Ground-state bootstrap of coupled anharmonic modes

On the whole of ℝ³, with ħ = 1, H = ½(p_x² + p_y² + p_z²) + V and
  V = −x² + x⁴ + 0.5y⁴ + 0.5z² + 0.1z⁴ + 0.25x²y² − 0.5x²z² + 0.25xy + 0.25y²z².
Bound the ground energy E₀ on both sides.

Bounds, including derived ones, are rounded outwards (lower ones down, upper ones up). Widths, growth factors and percentages come from the printed numbers, and keep two significant digits.

The ground state is invariant under z → −z and (x, y) → (−x, −y). The partial derivatives of V are
  V_x = 4x³ + 0.5xy² − xz² − 2x + 0.25y
  V_y = 0.5x²y + 2y³ + 0.5yz² + 0.25x
  V_z = −x²z + 0.5y²z + 0.4z³ + z
Stationarity, ⟨[H, O]⟩ = 0, gives
  O = xp_x: ⟨p_x²⟩ = 4⟨x⁴⟩ + 0.5⟨x²y²⟩ − ⟨x²z²⟩ − 2⟨x²⟩ + 0.25⟨xy⟩
  O = yp_y: ⟨p_y²⟩ = 0.5⟨x²y²⟩ + 2⟨y⁴⟩ + 0.5⟨y²z²⟩ + 0.25⟨xy⟩
  O = zp_z: ⟨p_z²⟩ = −⟨x²z²⟩ + 0.5⟨y²z²⟩ + 0.4⟨z⁴⟩ + ⟨z²⟩
  O = xp_y − yp_x: −3.5⟨x³y⟩ + 1.5⟨xy³⟩ + 1.5⟨xyz²⟩ + 0.25⟨x²⟩ + 2⟨xy⟩ − 0.25⟨y²⟩ = 0
So E₀ = ⟨ε⟩, with ε = 3x⁴ + 0.75x²y² − 1.5x²z² + 1.5y⁴ + 0.75y²z² + 0.3z⁴ − 2x² + 0.5xy + z².

Every state has ⟨O†O⟩ ≥ 0, and the ground state also has ⟨O†[H, O]⟩ ≥ 0, as O cannot lower its energy. For O = ∂_x + W, with a polynomial W, these are ⟨P⟩ ≥ 0 and ⟨N⟩ ≥ 0, where
  P = xV_x + W² − W_x, N = ½V_xx − 2WV_x + 0.5|∇W|², and likewise in the other variables.

From below:
  O = ∂_x + 0.7x + 0.1y: P₁ = 4x⁴ + 0.5x²y² − x²z² − 1.51x² + 0.39xy + 0.01y² − 0.7
  O = ∂_y + 0.1x + 1.2y: P₂ = 0.5x²y² + 2y⁴ + 0.5y²z² + 0.01x² + 0.49xy + 1.44y² − 1.2
  O = ∂_z + 0.8z: P₃ = −x²z² + 0.5y²z² + 0.4z⁴ + 1.64z² − 0.8
  ε − 0.5P₁ − 0.5P₂ − 0.5P₃ = x⁴ + 0.25x²y² − 0.5x²z² + 0.5y⁴ + 0.25y²z² + 0.1z⁴ − 1.25x² + 0.06xy − 0.725y² + 0.18z² + 1.35
This equals 0.73 + 0.09y²z² + vᵀGv, where the positive pivots of G's Gaussian elimination show that it is a sum of squares:
  v = (z², y², xy, x², 1), G = [0.1, 0.08, 0, −0.25, 0.09; 0.08, 0.5, 0, 0.1, −0.3625; 0, 0, 0.05, 0, 0.03; −0.25, 0.1, 0, 1, −0.625; 0.09, −0.3625, 0.03, −0.625, 0.62], pivots ≈ 0.10, 0.44, 0.050, 0.17, 0.027
Hence E₀ ≥ 0.73.

From above:
  O = ∂_x + 3x: N₄ = −24x⁴ − 3x²y² + 6x²z² + 18x² − 1.5xy + 0.25y² − 0.5z² + 3.5
  O = ∂_y + 2y: N₅ = −2x²y² − 8y⁴ − 2y²z² + 0.25x² − xy + 3y² + 0.25z² + 2
  O = ∂_z + 1.4z: N₆ = 2.8x²z² − 1.4y²z² − 1.12z⁴ − 0.5x² + 0.25y² − 2.2z² + 1.48
  −ε − 0.16N₄ − 0.24N₅ − 0.47N₆ = 0.84x⁴ + 0.21x²y² − 0.776x²z² + 0.42y⁴ + 0.388y²z² + 0.2264z⁴ − 0.705x² − 0.02xy − 0.8775y² + 0.054z² − 1.7356
This equals −2.3 + 0.2y²z² + vᵀGv:
  v = (z², y², xy, x², 1), G = [0.2264, 0.094, 0, −0.388, 0.027; 0.094, 0.42, 0, 0.09, −0.43875; 0, 0, 0.03, 0, −0.01; −0.388, 0.09, 0, 0.84, −0.3525; 0.027, −0.43875, −0.01, −0.3525, 0.5644], pivots ≈ 0.23, 0.38, 0.030, 0.0096, 0.017
Hence E₀ ≤ 2.3.

Give weight 1 to x, y and z and weight 2 to each momentum. Both conditions, for all O up to a total weight, and stationarity, for products of two such O, form a semidefinite program in the moments. Its least and greatest ⟨H⟩ bound E₀, and its duals are checked exactly. The width between the bounds is relative to the zero-point energy, E₀ − min V ≈ 1.70.

constraints | free moments | lower | upper | width | seconds
⟨V⟩ with position moments only | 13 | −0.2893 | none | — | 0.02
weight 2, without ⟨O†[H, O]⟩ ≥ 0 | 12 | 0.80 | none | — | 0.03
weight 2 (13 operators) | 12 | 0.80 | 2.27 | 0.86 | 0.04
weight 3 (32 operators) | 32 | 1.394 | 1.54 | 0.086 | 0.1
weight 4 (71 operators) | 65 | 1.40609 | 1.4117 | 0.0033 | 0.8
weight 5 (140 operators) | 129 | 1.40620340 | 1.406231 | 1.6×10⁻⁵ | 9
weight 6 (259 operators) | 225 | 1.40620408 | 1.40620437 | 1.7×10⁻⁷ | 80

Trial states give E₀ ≤ 1.4150 (Hartree product) and E₀ ≤ 1.40620412 (24 oscillator states a variable). The bootstrap's upper bound passes the first at weight 4.

With constraints left out at weight 4, each bound's distance from the opposite end of the best interval, [1.40620408, 1.40620412], grows by the factor in brackets:

restriction | lower | upper
momenta appear in no product | 1.386 (×180) | 2.11 (×130)
no O above weight 2 mixes variables | 1.386 (×180) | 1.496 (×16)
no O above weight 2 mixes three variables | 1.40608 (×1.1) | 1.4119 (×1.0)
⟨O†O⟩ only to weight 3 | 1.395 (×98) | 1.478 (×13)
no O of weight 4 acts on z | 1.4048 (×12) | 1.447 (×7.4)

The same constraints bound other means. The further columns are uncertified.

mean of | certified at weight 4 | a loose optimum at weight 2, without ⟨O†[H, O]⟩ ≥ 0 | Hartree product state
x² | [0.4005, 0.4087] | 0.73 | 0.40
y² | [0.33676, 0.33768] | 0.42 | 0.34
z² | [0.4522, 0.4540] | 0.60 | 0.44
xy | [−0.0246, −0.0230] | −0.079 | 0 within 10⁻⁴
y²z² | [0.1460, 0.1472] | 0 within 10⁻⁴ | 0.15
x²z² | [0.2015, 0.2062] | 0.70 | 0.18
x⁴ | [0.4060, 0.4125] | 0.60 | 0.40
p_x² | [0.6817, 0.6896] | 0.35 | 0.68

The covariance of x and y is in [−0.0246, −0.0230], so they are anticorrelated. A Gaussian with variances 0.35, 0.33 and 0.43 gives E₀ ≤ 1.4671, above the best upper bound by 3.6% of the zero-point energy. The harmonic approximation min V + ½Σω, with min V ≈ −0.289 and ω ≈ 0.74, 1.00, 2.06, gives 1.611, which is provably too high.